Metropolis dynamics of an Ising chain with second-neighbour coupling

Each site of an infinite chain has a spin + or −. A configuration's weight has a factor 1/2 for each pair of equal neighbours and 1/2 for each equal pair at distance 2. Each site flips at the rate min(1, new weight/old weight). Bound the generator's gap Δ in equilibrium.

All bounds are rounded outwards (lower ones down, upper ones up). The percentage width comes from the printed bounds, as does the percentage after “at least”, which is rounded down.

Minus the generator is H = Σhᵢ, where hᵢ flips site i (the dot), and is a projector times the sum g of its two rates:
context | + → − | − → + | g
++·++ | 1 | 1/16 | 17/16
++·+− ++·−+ +−·++ −+·++ | 1 | 1/4 | 5/4
++·−− +−·+− +−·−+ −+·+− −+·−+ −−·++ | 1 | 1 | 2
+−·−− −+·−− −−·+− −−·−+ | 1/4 | 1 | 5/4
−−·−− | 1/16 | 1 | 17/16

Path coupling gives Δ ≥ κ if a one-site difference between two copies always heals faster, by κ, than it spreads. It spreads to a neighbour at the difference of that neighbour's two flip rates. The worst contexts, one for each net rate:
context | healing rate | spreading rates at offsets −2,−1,1,2 | net
++++·+−−+ | 5/4 | 0, 0, 3/4, 3/4 | −1/4
+++−·++−− | 5/4 | 0, 3/16, 3/4, 3/4 | −7/16
++−−·++−− | 2 | 3/4, 3/4, 3/4, 3/4 | −1
++−+·−−++ | 5/4 | 3/16, 3/4, 3/4, 3/4 | −19/16
++−−·+−+− | 5/4 | 3/4, 3/4, 3/4, 3/4 | −7/4
So it fails.

On 2 free sites (in parentheses) between fixed ones, the nonzero blocks of H are
++(++,+−,−+,−−)++ (and 1 more with this spectrum): [[32,−16,−16,0], [−1,17,0,−16], [−1,0,17,−16], [0,−4,−4,8]]/16, characteristic polynomial x(16x − 17)(32x² − 114x + 97), eigenvalues 0, 17/16, (57 − √145)/32, (57 + √145)/32
++(++,+−,−+,−−)+− (and 3 more with this spectrum): [[32,−16,−16,0], [−4,20,0,−16], [−1,0,17,−16], [0,−4,−16,20]]/16, characteristic polynomial x(256x³ − 1424x² + 2504x − 1369), eigenvalues 0, 1.09, 1.93, 2.54
++(++,+−,−+,−−)−+ (and 5 more with this spectrum): [[8,−4,−4,0], [−1,5,0,−4], [−1,0,5,−4], [0,−4,−4,8]]/4, eigenvalues 0, 5/4, 2, 13/4
++(++,+−,−+,−−)−− (and 3 more with this spectrum): [[8,−4,−4,0], [−4,8,0,−4], [−1,0,2,−1], [0,−4,−4,8]]/4, eigenvalues 0, 1, 2, 7/2

On 3 free sites, the slowest blocks of H are
++(+++,++−,+−+,+−−,−++,−+−,−−+,−−−)+− (and 3 more with this spectrum): [[48,−16,−16,0,−16,0,0,0], [−4,36,0,−16,0,−16,0,0], [−1,0,33,−16,0,0,−16,0], [0,−4,−16,36,0,0,0,−16], [−1,0,0,0,33,−16,−16,0], [0,−4,0,0,−16,36,0,−16], [0,0,−4,0,−4,0,12,−4], [0,0,0,−16,0,−16,−16,48]]/16, eigenvalues 0, 1.02, (69 − √1033)/32, 2.19, 2.32, …
++(+++,++−,+−+,+−−,−++,−+−,−−+,−−−)−− (and 1 more with this spectrum): [[48,−16,−16,0,−16,0,0,0], [−16,48,0,−16,0,−16,0,0], [−4,0,24,−4,0,0,−16,0], [0,−16,−16,48,0,0,0,−16], [−1,0,0,0,21,−4,−16,0], [0,−4,0,0,−16,24,0,−4], [0,0,−4,0,−16,0,21,−1], [0,0,0,−16,0,−16,−16,48]]/16, characteristic polynomial x(x − 1)(32x² − 186x + 253)(32x⁴ − 346x³ + 1291x² − 1979x + 1041), eigenvalues 0, 1, 1.16, (93 − √553)/32, 2.17, …

A short certificate, checked exactly, is M = 0.5{h₁,h₂} + 0.5{h₂,h₃} + {h₁,h₃} + ΣᵢΣ_P aᵢ(P) g(P) Pᵢ ≥ 0, where h = Σg(P) P, with one projector P for each context:
context | g | a₁, a₂, a₃ | g − Σa
++·++, −−·−− | 17/16 | 0.3, 0, 0.26 | 0.5025
++·+−, −−·−+ | 5/4 | 0.4, 0.1, 0.25 | 0.5
++·−+ | 5/4 | 0.15, 0.06, 0.54 | 0.5
++·−− | 2 | 0.67, 0.15, 0.68 | 0.5
+−·++ | 5/4 | 0.5, 0.06, 0.19 | 0.5
+−·+− | 2 | 0.65, 0.18, 0.67 | 0.5
+−·−+, −+·+−, −−·++ | 2 | 0.65, 0.2, 0.65 | 0.5
+−·−−, −+·++ | 5/4 | 0.3, 0.1, 0.35 | 0.5
−+·−+ | 2 | 0.66, 0.18, 0.66 | 0.5
−+·−− | 5/4 | 0.5, 0.05, 0.2 | 0.5
−−·+− | 5/4 | 0.17, 0.05, 0.53 | 0.5
The anticommutators have total weight 1 at each distance up to 2, as in H², and farther terms commute and have products ≥ 0. So the translates of M add up to at most H² − 0.5H, and Δ ≥ 0.5.

The transfer matrix on ++, +−, −+, −− is [[1,4,0,0], [0,0,2,2], [2,2,0,0], [0,0,4,1]]/4. From (8x² + 2x + 3)(8x² − 6x − 3) = 0 its top eigenvalue is (3 + √33)/8, with left vector (1, 1.686, 1.686, 1) and right (1, 0.8431, 0.8431, 1). Unrounded, these give P(+++) = 0.04722, P(++−) = 0.15926, P(+−+) = 0.13426, P(+−−) = 0.15926, P(−++) = 0.15926, P(−+−) = 0.13426, P(−−+) = 0.15926, P(−−−) = 0.04722.

Upper bounds. A test function Σₓe^(ikx)uₓ gives Δ ≤ f/S, its Dirichlet form over its variance, per site. Below, [w] is 1 where the string w occurs and 0 elsewhere. For u = spin at k = π/2, f sums probability × rate × |change|² over one direction of each move that contributes: ++(−→+)++ 0.0395 × 1/16 × 4; ++(−→+)+− 0.0333 × 1/4 × 4; ++(−→+)−+ 0.0666 × 1/4 × 4; ++(−→+)−− 0.0198 × 1 × 4; −+(−→+)++ 0.0333 × 1/4 × 4; −+(−→+)+− 0.0281 × 1 × 4; −+(−→+)− 0.0728 × 1 × 4; −(−→+)− 0.0472 × 1 × 4; +−(−→+)++ 0.0666 × 1/4 × 4; +−(−→+)+− 0.0562 × 1 × 4; −−(−→+)+ 0.0364 × 1 × 4. S is the Fourier sum of the covariances at all distances, and both come from unrounded values. The best few distinct bounds from each length of string, with k the best multiple of π/2 or π/3 for each u:
u | mean | covariance at distance 0, 1, … | k | S | f | Δ ≤
spin | 0 | 1.00, −0.174, −0.274 | π/2 | 1.671 | 1.252 | 0.750
[++] | 0.206 | 0.164, 0.00459, −0.0318 | π/2 | 0.2586 | 0.3130 | 1.22
[+−] | 0.294 | 0.207, −0.0862, −0.0247 | 2π/3 | 0.375 | 0.422 | 1.13
[++−] | 0.159 | 0.134, −0.0254, −0.0254 | π/2 | 0.207 | 0.282 | 1.37
[+−+] | 0.134 | 0.116, −0.0180, 0.0101 | 2π/3 | 0.151 | 0.238 | 1.58
[+−−+] | 0.123 | 0.108, −0.0151, −0.0151, 0.00843 | π/2 | 0.151 | 0.219 | 1.46
Optimizing u on 3, 4, 5, 7, 9 sites (4, 8, 16, 64, 256 parameters, 0.5 s) gives Δ ≤ 0.647, 0.644, 0.6361, 0.6354, 0.6353 at k = 7π/12.

Lower bounds. Let εₘ be the least nonzero level of m consecutive terms with the worst fixed boundary. Terms more than 2 apart commute, so their products are ≥ 0, and ‖h‖ ≤ 2. Squaring the block and adding its translates, as Knabe did, then gives Δ ≥ (mεₘ − 2² × 2)/(m − 2), which no length below makes positive. More flexibly, a semidefinite program makes Σᵢⱼhᵢhⱼ/(m − |i − j|) − γΣhᵢ/m + Y⊗1 − 1⊗Y ≥ 0 on the block, where Y acts on the excited states of m − 1 terms, within each class of strings that they connect. Over all translates Y cancels and only distant products are missing, so H² ≥ γH and Δ ≥ γ.
m | largest matrix | εₘ ≥ | that boundary | unknowns in Y | γ | seconds
3 | 8 | 1 | ++…−− | 96 | 0.522 | 0.06
4 | 16 | 0.8545 | +−…−+ | 448 | 0.600 | 0.1
5 | 32 | 0.8638 | +−…+− | 1920 | 0.625 | 2
6 | 64 | 0.7955 | +−…+− | 7936 | 0.6302 | 62
7 | 128 | 0.7737 | +−…−+ | – | not run | 0.1
8 | 256 | 0.7608 | +−…−+ | – | not run | 0.5

What mattered at m = 5. Each version of that inequality is limited by a worst block state (uncertified), whose products at distance 0, 1, … add up to about the best γ, in units of its energy. With Y = 0 it has 18.5, 13.0, 37.0, 13.0, 18.5% of its energy on successive terms (averaged over degenerate states), whereas Y forces equal shares.
version | % of its energy in the leading contexts | products by distance | γ
Y = 0 | +−·+−: 13, −+·−+: 13, ++·−+: 10, +−·++: 10, the rest: 54 | 1.640, −0.211, −0.954, 0.012, 0.006 | 0.493
no products beyond distance 2 | +−·+−: 13.8, −+·−+: 13.8, +−·−+: 8.8, −+·+−: 8.8, the rest: 54.8 | 1.650, −0.240, −0.828 | 0.582
full | +−·+−: 15, −+·−+: 15, +−·−+: 9, −+·+−: 9, the rest: 52 | 1.683, −0.244, −0.838, 0.014, 0.009 | 0.625

So 0.6302 ≤ Δ ≤ 0.6353, a width of 0.80% of the upper bound. The level ε₈ exceeds Δ by at least 19%.